Electron capture from hydrogen (n = 3) into C⁵⁺ (n = 14)

An electron in ℝ³ has H = −½Δ − 6/r_A − 1/r_B in atomic units, with A and B fixed R apart. In ξ = (r_A+r_B)/R and η = (r_B−r_A)/R, the level 15tπ of CH⁶⁺ has axial angular momentum m = 1, no node in ξ and 13 nodes in η, and 16uπ has one more in η (the names are those of the united atom). How close do their energies E come for 100 ≤ R ≤ 150?

Bounds are rounded outwards (lower ones down, upper ones up). Percentages and the tables' bounds on the gap come from the printed numbers.

A's n = 14 parabolic state with n₁ = 0, n₂ = 12 has E ≈ −9/98 − 1/R − 42/R² − 1821/R³, and B's n = 3 state with n₂ = 1 has E ≈ −1/18 − 6/R − 27/R² + 54/R³. To order 1/R these uncertified curves meet at 5/(16/441) = 138, and with all their terms at 132. Their combinations have 12 + 1 = 13 or 14 nodes in η.

With E = −2p²/R², 2r_Ar_B(H−E) is the sum of X = −∂(ξ²−1)∂ + 1/(ξ²−1) + p²(ξ²−1) − 7Rξ on ξ > 1 and Y = −∂(1−η²)∂ + 1/(1−η²) + p²(1−η²) − 5Rη on |η| < 1. Both levels use X's lowest eigenvalue α, with Y's 14th or 15th β. Those never coincide, so 15tπ and 16uπ can't cross. As α + β grows with p and vanishes at a level, the level is above a trial energy exactly when α + β > 0 there. On Laguerre and Legendre series, X and Y are diagonal plus a sum of squares. Dropping the squares beyond a cut gives exact floors under α and β, and zeroing the coefficients beyond it gives ceilings.
At R = 130.2453 and p = 29.6012, 15tπ has α ≤ −826.2836 and β ≤ 826.2831, so α + β ≤ −0.0005, and 16uπ has α ≥ −826.2837 and β ≥ 826.2839, so α + β ≥ 0.0002. In Y, 876.2(1−η²) − 651.2η crests at η = −0.37 with the value 997.2, 170.9 above 15tπ's β ≈ 826.3, so the electron has to tunnel from B to A.

At 130.2453, cuts at N Laguerre and L Legendre terms give:
N | L | 15tπ | 16uπ | apart by at least | time
3 | 35 | [−0.138, −0.103] | [−0.119, −0.099] | overlap | 40 ms
3 | 38 | [−0.1059, −0.1033] | [−0.1036, −0.1023] | overlap | 40 ms
3 | 41 | [−0.10371, −0.10330] | [−0.10358, −0.10321] | overlap | 40 ms
4 | 45 | [−0.1033090, −0.1033057] | [−0.1033078, −0.1033050] | overlap | 60 ms
5 | 49 | [−0.103305910, −0.103305892] | [−0.103305695, −0.103305677] | 0.000000197 | 70 ms
6 | 53 | [−0.103305894, −0.103305893] | [−0.103305679, −0.103305678] | 0.000000214 | 50 ms

From 100 to 150 the two trade places. The last column has each one's probability (uncertified) of being on B's side of the crest in Y's potential.
R | 15tπ | 16uπ | gap ≤ | on B
100 | [−0.1186, −0.1185] | [−0.1099, −0.1098] | 0.0088 | >0.99, 0.01
130.243 | [−0.10330669, −0.10330668] | [−0.10330608, −0.10330607] | 6.2×10⁻⁷ | 0.97, 0.03
130.2445 | [−0.10330614, −0.10330613] | [−0.10330585, −0.10330584] | 3.0×10⁻⁷ | 0.84, 0.16
130.2453 | [−0.1033058936, −0.1033058935] | [−0.1033056789, −0.1033056788] | 2.15×10⁻⁷ | 0.50, 0.50
130.246 | [−0.10330575, −0.10330574] | [−0.10330547, −0.10330546] | 2.9×10⁻⁷ | 0.19, 0.81
130.247 | [−0.10330559, −0.10330558] | [−0.10330512, −0.10330511] | 4.8×10⁻⁷ | 0.05, 0.95
150 | [−0.1012, −0.1011] | [−0.0969, −0.0968] | 0.0044 | <0.01, >0.99

A table says nothing between its rows, but the product RE falls as R grows, by the virial theorem. So on a stretch [x, y] the gap is at least (y × 16uπ's floor at y − x × 15tπ's ceiling at x)/y. For instance,
on [144.1, 150], (144.1×0.1017 − 150×0.0969)/150 ≥ 0.000799;
on [140, 144.1], (140×0.1021 − 144.1×0.0986)/144.1 ≥ 0.000595;
on [137.1, 140], (137.1×0.1024 − 140×0.0999)/140 ≥ 0.000378;
on [130.245324, 130.24542], (130.245324×0.103305887 − 130.24542×0.103305647)/130.24542 ≥ 1.63×10⁻⁷;
on [130.245228, 130.245324], (130.245228×0.103305912 − 130.245324×0.103305673)/130.245324 ≥ 1.62×10⁻⁷;
on [130.245129, 130.245228], (130.245129×0.103305939 − 130.245228×0.103305698)/130.245228 ≥ 1.62×10⁻⁷;
on [105.4, 113.3], (105.4×0.1151 − 113.3×0.1062)/113.3 ≥ 0.000874;
on [100, 105.4], (100×0.1185 − 105.4×0.1082)/105.4 ≥ 0.00422.
73 stretches prove a gap of at least 1.50×10⁻⁷, 99 stretches (6.4 s) prove 2.00×10⁻⁷, and 147 stretches (7.7 s) prove 2.11×10⁻⁷. So the least gap is in [2.11×10⁻⁷, 2.15×10⁻⁷], which fixes it to 1.9%; its top end is 0.00039% of hydrogen's n = 3 binding energy.

The slopes of the two series differ by 5/R² − 30/R³ − 5626/R⁴ = 0.000263 at R = 130. With that, Landau–Zener theory (no bound) gives even odds of capture in one passage at the radial speed π(2.15×10⁻⁷)²/(2 ln 2 × 0.000263) = 4.0×10⁻¹⁰.